The 6fδ level of AlH¹³⁺ at R = 1.2 bohr

An electron in ℝ³ has H = −½Δ − 13/r_A − 1/r_B in atomic units, with A and B fixed 1.2 apart. In ξ = (r_A+r_B)/1.2 and η = (r_B−r_A)/1.2, 6fδ has axial angular momentum m = 2, 2 nodes in ξ and one node in η. We enclose the 6fδ eigenvalue E.

Bounds are rounded outwards (lower ones down, upper ones up). Gaps and percentages come from the printed numbers, unless stated otherwise.

At R = 0 the level is the 6f state of charge 14, at −49/18. 5dδ and 6fδ never cross, so at large R they end at −169/50 (n = 5 on A) and −169/72 (n = 6 on A), 6fδ with parabolic numbers n₁ = 2, n₂ = 1.

With E = −(25/18)p², 2r_Ar_B(H−E) splits into
X = −∂(ξ²−1)∂ + 4/(ξ²−1) + p²(ξ²−1) − 16.8ξ on ξ > 1 and Y = −∂(1−η²)∂ + 4/(1−η²) + p²(1−η²) − 14.4η on |η| < 1.
Let α be X's third eigenvalue, and β Y's second. Both grow with p, and they cancel at the p of 6fδ. So any p and λ with α ≥ λ ≥ −β prove E ≥ −(25/18)p², and the reverse inequalities prove the reverse.

For a lower bound take p = 1.4 and λ = −12.5, and put ν = 16.8/2p = 6 and x = 2.8(ξ−1). Expand in Laguerre functions, f = x e^(−x/2) Σ cₖLₖ⁽²⁾(x), whose squared norms go as the binomials C(k+2,2). X is the diagonal 5.6(k+3/2) − ν(ν−1) − 16.8, plus D†D with D = x d/dx + x/2 − 5, minus 5.6/(x+5.6). D†D is a sum of squares that link neighbouring k. The last term is −1 plus more squares, since f²x/(x+5.6) is the minimum of (f−d)² + xd²/5.6 over a second series d with coefficients dₖ. Dropping the squares that reach k ≥ 5 can only lower X + 12.5. It leaves a diagonal tail ≥ 1.10 and this form, exact in the proof and rounded here:
−26.9c₀² − 63.9c₁² − 94.2c₂² − 101c₃² − 67.5c₄² + (4c₀ + 3c₁)² + 3(3c₁ + 4c₂)² + 6(2c₂ + 5c₃)² + 10(c₃ + 6c₄)² + (c₀ − d₀)² + 3(c₁ − d₁)² + 6(c₂ − d₂)² + 10(c₃ − d₃)² + 15(c₄ − d₄)² + 0.5357(d₀ − d₁)² + 2.143(d₁ − d₂)² + 5.357(d₂ − d₃)² + 10.71(d₃ − d₄)².
Gaussian elimination, here and below on the exact form, gives the pivots 1.54 (d₀), −10.6 (c₀), 5.50 (d₁), −13.3 (c₁), 12.8 (d₂), 73.7 (c₂), 23.6 (d₃), 18.3 (c₃), 20.3 (d₄), 109 (c₄). Each negative one counts an eigenvalue under λ, and with 2 negative pivots, α ≥ −12.5.

On series Σ (2l+1)uₗPₗ⁽²⁾(η) of associated Legendre functions, Y − 12.5 has the form Σ C(l+2,4)[(2l+1)(l²+l−26.9)uₗ² + 14.4(l+3)(uₗ−uₗ₊₁)² + 1.96(l+3)(l+4)(uₗ−uₗ₊₂)²/(2l+3)]. Dropping the squares that reach l ≥ 7 leaves a tail ≥ 29.1 and this symmetric 5×5 band matrix:
l | diagonal | to l+1 | to l+2 | pivot
2 | −24.1 | −72 | −8.4 | −24.1
3 | 28.23 | −432 | −45.73 | 243
4 | 1171 | −1512 | −149.7 | 493
5 | 6783 | −4032 | – | 1657
6 | 17923 | – | – | 5582
With one negative pivot, β ≥ 12.5 and E ≥ −(25/18)(1.4)² ≥ −2.723.

For an upper bound keep every square, but set the coefficients with k ≥ 5 or l ≥ 7 to zero, which can only raise α and β. At p = 1.385, λ = −12.8 and ν = 1680/277, X + 12.8 gives
−27.41c₀² − 65.61c₁² − 97.97c₂² − 107.9c₃² − 78.74c₄² + (4.065c₀ + 3c₁)² + 3(3.065c₁ + 4c₂)² + 6(2.065c₂ + 5c₃)² + 10(1.065c₃ + 6c₄)² + 15(0.06498c₄)² + (c₀ − d₀)² + 3(c₁ − d₁)² + 6(c₂ − d₂)² + 10(c₃ − d₃)² + 15(c₄ − d₄)² + 0.5415(d₀ − d₁)² + 2.166(d₁ − d₂)² + 5.415(d₂ − d₃)² + 10.83(d₃ − d₄)² + 18.95d₄²,
with pivots 1.54 (d₀), −10.5 (c₀), 5.53 (d₁), −13.4 (c₁), 12.9 (d₂), 75.3 (c₂), 23.7 (d₃), 10.6 (c₃), 39.0 (d₄), −89.2 (c₄), so α < −12.8. Y − 12.8 gives Σ C(l+2,4)[(2l+1)(l²+l−27.2)uₗ² + 14.4(l+3)(uₗ−uₗ₊₁)² + 1.918225(l+3)(l+4)(uₗ−uₗ₊₂)²/(2l+3)]:
l | diagonal | to l+1 | to l+2 | pivot
2 | −25.78 | −72 | −8.221 | −25.8
3 | 16.76 | −432 | −44.76 | 218
4 | 1127 | −1512 | −146.5 | 361
5 | 7039 | −4032 | – | −20.8
6 | 27524 | – | – | 1.08×10⁶
With 2 negative pivots, β < 12.8 and E < −2.664.

Keeping N Laguerre and L Legendre terms, and tuning p, gives these bounds on E. The spreads are the distances between the two bounds on α, and on β, at the true p.
N | L | α spread | β spread | lower | upper | gap/(−E) | time
0 | 0 | – | – | −6.77 | none | – | 6 ms
4 | 3 | 5 | 5 | −3.26 | −2.55 | 26% | 9 ms
5 | 5 | 4×10⁻⁵ | 0.1 | −2.695 | −2.682 | 0.48% | 9 ms
5 | 7 | 4×10⁻⁵ | 0.0002 | −2.683039 | −2.683017 | 0.00082% | 7 ms
6 | 9 | 1×10⁻⁶ | 6×10⁻⁸ | −2.683021215 | −2.683021117 | 3.7×10⁻⁶% | 7 ms
The first row, with no squares, solves 14p + 8.4/p − 70.56/p² = 20.2. With long cuts but one whole group of squares omitted, the bound is −4.43 without 14.4(1−η) (65% too low), −3.98 without D†D (48% too low), −2.84 without p²(1−η²) (5.9% too low) and −2.723 without the differences of the dₖ (1.5% too low).

Uncertified, the eigenfunctions of X and Y for 6fδ have ⟨ξ⟩ = 3.226, ⟨ξ²⟩ = 15.07, ⟨η⟩ = 0.150 and ⟨η²⟩ = 0.249. So ⟨1/r_A⟩ = (5/3)(3.226 + 0.150)/(15.07 − 0.249) = 0.380, ⟨1/r_B⟩ = (5/3)(3.226 − 0.150)/(15.07 − 0.249) = 0.346. Their unrounded values give ⟨−½Δ⟩ = 2.60 and, by the virial theorem, dE/dR = 0.070.

Changing B's charge at R = 1.2, cuts that reach a gap of 0.01% before rounding give:
Z_B | p | N | L | E
0 | 1.3 | 6 | 7 | [−2.3473, −2.3472]
0.25 | 1.3 | 6 | 7 | [−2.4293, −2.4292]
0.5 | 1.3 | 5 | 7 | [−2.5127, −2.5125]
0.75 | 1.4 | 5 | 7 | [−2.5972, −2.5971]
1 | 1.4 | 5 | 7 | [−2.6831, −2.6830]
1.25 | 1.4 | 5 | 7 | [−2.7702, −2.7701]
1.5 | 1.4 | 5 | 7 | [−2.8586, −2.8585]